Bose–Bose mixture on the Shastry–Sutherland lattice at filling 1/2 + 1/4

Each site of the infinite Shastry–Sutherland lattice (a square lattice with orthogonal diagonals in every second square) holds any number of bosons a and b, with n = n_a + n_b. A site has 4 square bonds and 1 diagonal bond.
H = −Σ_square K_ij − Σ_diagonal K_ij + Σ u_i, with K_ij = a_i†a_j + ¼b_i†b_j + h.c. and u = 15n_a(n_a − 1) + 15n_b(n_b − 1) + 45n_a n_b.
Bound e, the lowest energy per site at mean density ⟨n_a⟩ = 1/2 and ⟨n_b⟩ = 1/4.

Bounds and percentage ranges are rounded outwards (lower ends down, upper ends up). Gaps and other percentages come from the printed numbers.

Anderson's bound writes H as a sum of overlapping cluster Hamiltonians h, each at least its lowest level. A chemical potential handles the density: replacing u by v = u − 1.97n_a − 3.38n_b shifts e by −1.83. Each h conserves N = Σ n, so small N can be diagonalized (levels at or near the minimum are rounded down, to certified floors). For the tail of large N, h is bounded by a sum of one-site floors, since K_ij ≤ κ_i + κ_j with κ = n_a + ¼n_b, and minimizing over the composition gives u ≥ 15n² − 15n. Of the coefficients of n_a and n_b, the lower is used for n.
A square bond has h = −K₁₂ + 0.2(v₁ + v₂). On |a, b⟩, |ab, 0⟩ (symmetrized) it is [−1.07, −5/4; −5/4, 7.93]. For N = 0…2 the lowest levels, with their (N_a, N_b), are 0, −1.3941 (1, 0), −1.3936 (2, 0). For whole n the floor is 3n² − 4.394n ≥ 5n − 6.788 on each end, so h ≥ 5N − 13.576, which is at least 1.424 from N = 3 on.
A diagonal bond has the same h as a square bond.
So e ≥ 1.83 + 2 × (−1.3941) + 1/2 × (−1.3941) ≥ −1.656.

For the star of bonds around a site, let h be 0.52u − 0.51n_a − 1.95n_b at the centre, plus the mean of 0.38u − 0.16n_a − 0.19n_b − 2K over its 4 square neighbours, plus 0.1u − 0.04n_a − 0.05n_b − 0.5K for its diagonal neighbour. For N = 0…7 the lowest levels, with their (N_a, N_b), are 0, −1.99 (0, 1), −2.1 (1, 1), −2.188 (2, 1), −2.2374 (3, 1), −2.2376 (3, 2), −2.234 (0, 6), 0.487 (6, 1). For whole n the floor is 7.8n² − 10.81n ≥ 2n − 5.01 on the centre, 1.425n² − 1.965n ≥ 2n − 2.54 on each of 4 tips and 1.5n² − 2.04n ≥ 2n − 2.54 on one tip, so h ≥ 2N − 17.71, which is at least −1.71 from N = 8 on. The stars add up to H with u replaced by u − 0.71n_a − 2.19n_b, so e ≥ 0.9025 − 2.2376 ≥ −1.336.

Trial states bound e from above. The best Gutzwiller product of one-site states that was found without phase separation has probabilities P(0), P(1), … ≈ 0.256, 0.738, 0.006, <0.001, … with |⟨a⟩| = 0.44 and |⟨b⟩| = 0.28. From its unrounded amplitudes, on-site energy 0.2005 and hopping −1.0688 give e ≤ −0.868. Products of clusters of 2 sites, holding all the diagonal bonds, give −0.889. Those of 3 sites, holding 1/3 of the square bonds and 2/3 of the diagonal bonds, give −0.949. Those of 4 sites, holding 1/2 of the square bonds and 1/2 of the diagonal bonds, give −0.964. Separating the species, each at density 3/4, in a cluster product, gives 2/3 × (−1.328) + 1/3 × (−0.260), or e ≤ −0.972.

In the table, a cluster's bonds first have equal weights within a class, each with its share of its ends. Then each u, n_a, n_b and bond gets its own weight. The chemical potential is optimized for every entry. Sectors up to the listed N (lower for a row's smaller clusters) are certified one by one, on symmetric states, which hold the lowest level by Perron–Frobenius. A star's rim is the bonds among its tips. Gaps from the reweighted bounds to −0.972 are relative to T = 1.27, the size of the hopping energy in the phase-separated state.
clusters | sites | N ≤ | states in the largest sector | e ≥ (equal) | e ≥ (reweighted) | gap | seconds
bonds | 2, 2 | 18 | 50 | −1.655 | −1.655 | 54% | 2
pairs of adjacent bonds of one class + diagonal bonds | 3, 2 | 6 | 52 | −1.624 | −1.620 | 51% | 0.4
triangles | 3 | 6 | 52 | −1.609 | −1.608 | 50% | 0.3
4-rings + diagonal bonds | 4, 2 | 7 | 101 | −1.530 | −1.465 | 39% | 0.4
two triangles on one bond | 4 | 7 | 202 | −1.399 | −1.398 | 34% | 0.8
stars | 6 | 10 | 4555 | −1.332 | −1.330 | 28% | 10
stars with their rims | 6 | 10 | 19176 | −1.356 | −1.327 | 28% | 32

Once averaged over the lattice's symmetries, a state has the same ⟨n⟩, ⟨u⟩ and ⟨K⟩ throughout each class, and reweighting exploits that. The optimum of the equally weighted stars with their rims has these uncertified averages:
part | averages | its best share of the class's u or K
α: 1 site of degree 5 | ⟨n⟩ = 0.75, ⟨u⟩ = 0.294 | 0.47
β: 2 sites of degree 2 | ⟨n⟩ = 0.76, ⟨u⟩ = 0.291 | 0.22
γ: 2 sites of degree 2 | ⟨n⟩ = 0.74, ⟨u⟩ = 0.280 | 0.17
δ: 1 site of degree 3 | ⟨n⟩ = 0.74, ⟨u⟩ = 0.301 | 0.14
2 square bonds α–β | ⟨K⟩ = 0.63 | 0.46
2 square bonds α–γ | ⟨K⟩ = 0.64 | 0.44
1 diagonal bond α–δ | ⟨K⟩ = 0.61 | 0.96
2 square bonds β–δ | ⟨K⟩ = 0.69 | 0.10
1 diagonal bond γ–γ | ⟨K⟩ = 0.72 | 0.04
After reweighting, ⟨u⟩ = 0.287 on sites, ⟨K⟩ = 0.65 on square bonds and ⟨K⟩ = 0.64 on diagonal bonds. Leaving the weights of n, of u or of the bonds unoptimized gives −1.330, −1.341 or −1.355. With all weights free, also making equivalent sites agree on every P(n) up to n = 4 adds nothing visible. At the reweighted optimum (−1.327) the 6-site cluster has N = 4 and 6 with weights 0.75 and 0.25 (other N have weight under 0.01). Thus −1.327 ≤ e ≤ −0.972, and the Gutzwiller bound is too high by 8.1% to 37% of T.

With the hopping scaled by s, using reweighted two triangles on one bond:
s | e ≥ | Gutzwiller e ≤
1/4 | −0.287 | −0.184
1/2 | −0.617 | −0.388
3/4 | −0.989 | −0.615
5/4 | −1.839 | −1.150
3/2 | −2.309 | −1.464
2 | −3.318 | −2.190
As e is concave in s, the true hopping energy at s = 1 is at least (−3.318 + 0.972)/1 = −2.346 and at most (−0.972 + 0.287)/0.75 < −0.913.